Spin conditions in density-matrix bounds: BeAl⁻ at 3.9 Å, (6e, 8o)

The bond is stretched from 2.30 to 3.9 Å. H is the Coulomb Hamiltonian of 6 electrons in the 8 natural orbitals of a CASSCF/cc-pVDZ solution, averaged equally over ³A₂ and ¹A₂, with 6 inner orbitals (4 a₁, 1 b₁, 1 b₂) kept full. This finite model is defined by its integrals in double precision, and its lower bounds say nothing about the continuum.

Orbitals (C2v labels; main atomic weights):
1 (a₁): Al 3sσ
2 (a₁): Be 2sσ
3 (b₁), 4 (b₂): Al 3pπ
5 (a₁): σ; Be 2p 62%, Al 3p 33%
6 (b₂), 7 (b₁): Be 2pπ
8 (a₁): σ*; Al 3p 47%, Be 2p 36%, non-valence 16%

The determinant Φ with occupations |22110000⟩ and unpaired spins up lies at −256.4354 hartree. E is H's lowest triplet eigenvalue, in millihartree (mEh) from there, and −E will be called the correlation energy. How much does each way of imposing the spin tighten the lower bound, and can the bounds order the triplet and the singlet of this H?

Energy bounds are rounded outwards (lower ones down, upper ones up). The gaps and percentages that follow come from the printed numbers.

⟨H⟩ is linear in the one- and two-electron density matrices (the moments), so its minimum under conditions that every state obeys is a lower bound, here certified in interval arithmetic. The minimizing moments are called the optimum. With annihilators a, occupations n = a†a and their total N, ⟨B†B⟩ ≥ 0 for any linear combination B of monomials aa (D), a†a† (Q) or a†a (G). For aaa (T1) or a†aa (T2), the three-electron terms cancel in ⟨B†B + BB†⟩ ≥ 0. T2′ is ⟨B†B + CC†⟩ ≥ 0, where C is of type a†aa and B adds single annihilators to it.

Full CI (384 ³A₂ functions) gives a state Ψ with the leading weights |22110000⟩ 0.874, |20110200⟩ 0.029, |20110020⟩ 0.028, |20112000⟩ 0.018, |20111001⟩ 0.0093, |12110001⟩ 0.0083 and occupations 1.953, 1.813, 1.000, 1.000, 0.067, 0.064, 0.063, 0.040. Ψ proves E ≤ −55.179 and is numerically exact, so a lower bound's gap to that is its own slack. The lowest singlet (¹A₂, led by |22110000⟩ 0.868, |20110200⟩ 0.028) is at most −32.811, the lowest quintet (⁵A₂, led by |21111000⟩ 0.767, |21110001⟩ 0.095) is at most 47.0 and the lowest septet (⁷B₁, led by |11111100⟩ 0.797, |11110101⟩ 0.189) is at most 175.5.

With only ⟨X(N − 6)⟩ = 0, for X = 1 or a†a, every spin is admitted. ⟨X(S_z − 1)⟩ = 0 admits every S ≥ 1. ⟨S²⟩ = 2 on spin-averaged moments admits mixtures, such as 2/3 singlet and 1/3 quintet (2/3×0 + 1/3×6 = 2). Those trial states give 2/3×(−32.811) + 1/3×47.0 ≈ −6.2, which is above E, so this mixture does no harm. One can also fix ⟨S²⟩ together with any S_z of the triplet. In the top component, S_z = 1, which is Ψ's and has 4 ↑ and 2 ↓ electrons, ⟨S₋S₊⟩ = 2 − 1×2 = 0, so ⟨XS₊⟩ = 0 as well.

Lower bounds on E, with gaps over the correlation energy (– was not run):
imposed | moments | DQG | DQG+T1 | DQG+T1+T2′ | seconds | ⟨S²⟩ at DQG
no spin | 352 | −76.4 (38%) | −70.08 (27%) | −57.99 (5.1%) | 0.1/0.3/1.4 | 1.76
S², averaged | 352 | −76.0 (38%) | −69.60 (26%) | −57.89 (4.9%) | 0.1/0.2/1.4 | 2.00
S_z = 1 alone | 876 | −64.69 (17%) | −59.52 (7.9%) | – | 0.5/1.6 | 2.07
S², S_z = 0 | 876 | −75.3 (36%) | −68.21 (24%) | – | 0.5/1.0 | 2.00
S², S_z = 1, S₊ | 876 | −64.21 (16%) | −59.37 (7.6%) | −55.584 (0.73%) | 0.5/1.2/9.9 | 2.00

The top component closes 57% of the averaged DQG gap. In a true triplet, the projection theorem gives that component's n↑, n↓ = n/2 ± 1/2 ⟨s·S⟩ for an orbital with occupation n and spin s. At the DQG optima (uncertified):
orbital | n↑, n↓ in Ψ | top component | averaged n | averaged ⟨s·S⟩ | implied n↑, n↓
1 | 0.984, 0.968 | 0.976, 0.949 | 1.910 | 0.013 | 0.962, 0.949
2 | 0.907, 0.906 | 0.906, 0.883 | 1.781 | 0.045 | 0.913, 0.868
3 | 0.989, 0.010 | 0.945, 0.020 | 0.953 | 0.931 | 0.942, 0.011
4 | 0.990, 0.010 | 0.951, 0.019 | 0.947 | 0.953 | 0.950, −0.003
5 | 0.036, 0.031 | 0.072, 0.040 | 0.130 | 0.051 | 0.091, 0.040
6 | 0.034, 0.030 | 0.059, 0.035 | 0.110 | 0.009 | 0.060, 0.051
7 | 0.034, 0.029 | 0.060, 0.034 | 0.109 | 0.004 | 0.057, 0.053
8 | 0.025, 0.016 | 0.031, 0.020 | 0.060 | −0.006 | 0.027, 0.033
No triplet has n₄↓ = −0.003.

With S_z = 1 alone, the DQG optimum breaks ⟨XS₊⟩ = 0 for X = a†₄↓a₄↑.
term of XS₊ | Ψ | that optimum
a†₁↑a†₄↓a₄↑a₁↓ | 0.000 | 0.002
a†₂↑a†₄↓a₄↑a₂↓ | 0.000 | −0.001
a†₃↑a†₄↓a₄↑a₃↓ | −0.007 | 0.002
n₄↓ − n₄↑n₄↓ | 0.007 | 0.020
a†₄↓a†₅↑a₅↓a₄↑ | −0.001 | 0.001
a†₄↓a†₆↑a₆↓a₄↑ | 0.000 | 0.001
a†₄↓a†₇↑a₇↓a₄↑ | 0.000 | 0.001
a†₄↓a†₈↑a₈↓a₄↑ | 0.000 | 0.001
sum | −0.001 (0 before rounding) | 0.027

Even in the top component, the DQG optimum violates T1, for example on orbitals 3, 4 [Al 3pπ] and 6, 7 [Be 2pπ]. Take B₁ = a₇↑a₆↑a₄↓ and B₂ = a₄↓a₄↑a₃↑ (braces are anticommutators).
rounded mean of | Ψ | DQG
{B₁†, B₁} = n₄↓n₆↑n₇↑ + (1−n₄↓)(1−n₆↑)(1−n₇↑) = 1 − n₄↓ − n₆↑ − n₇↑ + n₄↓n₆↑ + n₄↓n₇↑ + n₆↑n₇↑ | 0.925 | 0.898
{B₂†, B₂} = n₃↑n₄↑n₄↓ + (1−n₃↑)(1−n₄↑)(1−n₄↓) | 0.003 | 0.003
{B₁†, B₂} = [n₄↓ + (1−n₄↓)]a†₆↑a†₇↑a₄↑a₃↑ = a†₆↑a†₇↑a₄↑a₃↑ | −0.017 | −0.102
In the last column the cross term's size exceeds the Cauchy–Schwarz limit √(0.898×0.003) = 0.052. For B = B₁ + 6B₂, ⟨B†B + BB†⟩ = 0.898 + 36×0.003 − 12×0.102 = −0.218, against 0.829 in Ψ. Alone, this 2×2 block gives E ≥ −64.11, closing 1.1% of the gap.

There too, the DQG optimum violates T2, for example on orbitals 3 [Al 3pπ] and 7 [Be 2pπ]. For B = a†₇↓a₇↑a₃↑, {B†, B} = n₃↑n₇↑(1−n₇↓) + (1−n₃↑)(1−n₇↑)n₇↓ = n₇↓ + n₃↑n₇↑ − n₃↑n₇↓ − n₇↑n₇↓ has the mean 0.003 in Ψ, but −0.005 in that optimum. Alone, this inequality gives E ≥ −64.19, closing 0.2% of the gap.

With averaged moments, the DQG optimum violates T1, for example on orbitals 1 [Al 3sσ], 5 [σ] and 8 [σ*]. For B = a₈↑a₅↑a₁↓, {B†, B} = n₁↓n₅↑n₈↑ + (1−n₁↓)(1−n₅↑)(1−n₈↑) = 1 − n₁↓ − n₅↑ − n₈↑ + n₁↓n₅↑ + n₁↓n₈↑ + n₅↑n₈↑ has the mean 0.004 in the averaged Ψ, but −0.004 in that optimum.

The singlet is bounded with averaged moments and ⟨S²⟩ = 0. With the top component's bounds and the two trial energies, that encloses its height above the triplet.
conditions | singlet ≥ | at least | at most
DQG | −57.0 | −57.0 − (−55.179) = −1.821 | −32.811 − (−64.21) = 31.399
DQG+T1 | −51.38 | −51.38 − (−55.179) = 3.799 | −32.811 − (−59.37) = 26.559
DQG+T1+T2′ | −38.33 | −38.33 − (−55.179) = 16.849 | −32.811 − (−55.584) = 22.773
DQG+T1 proves that the triplet is the lower of the two in these orbitals, and the last rung pins the splitting to a width of 5.924, or 26% of the trial energies' difference.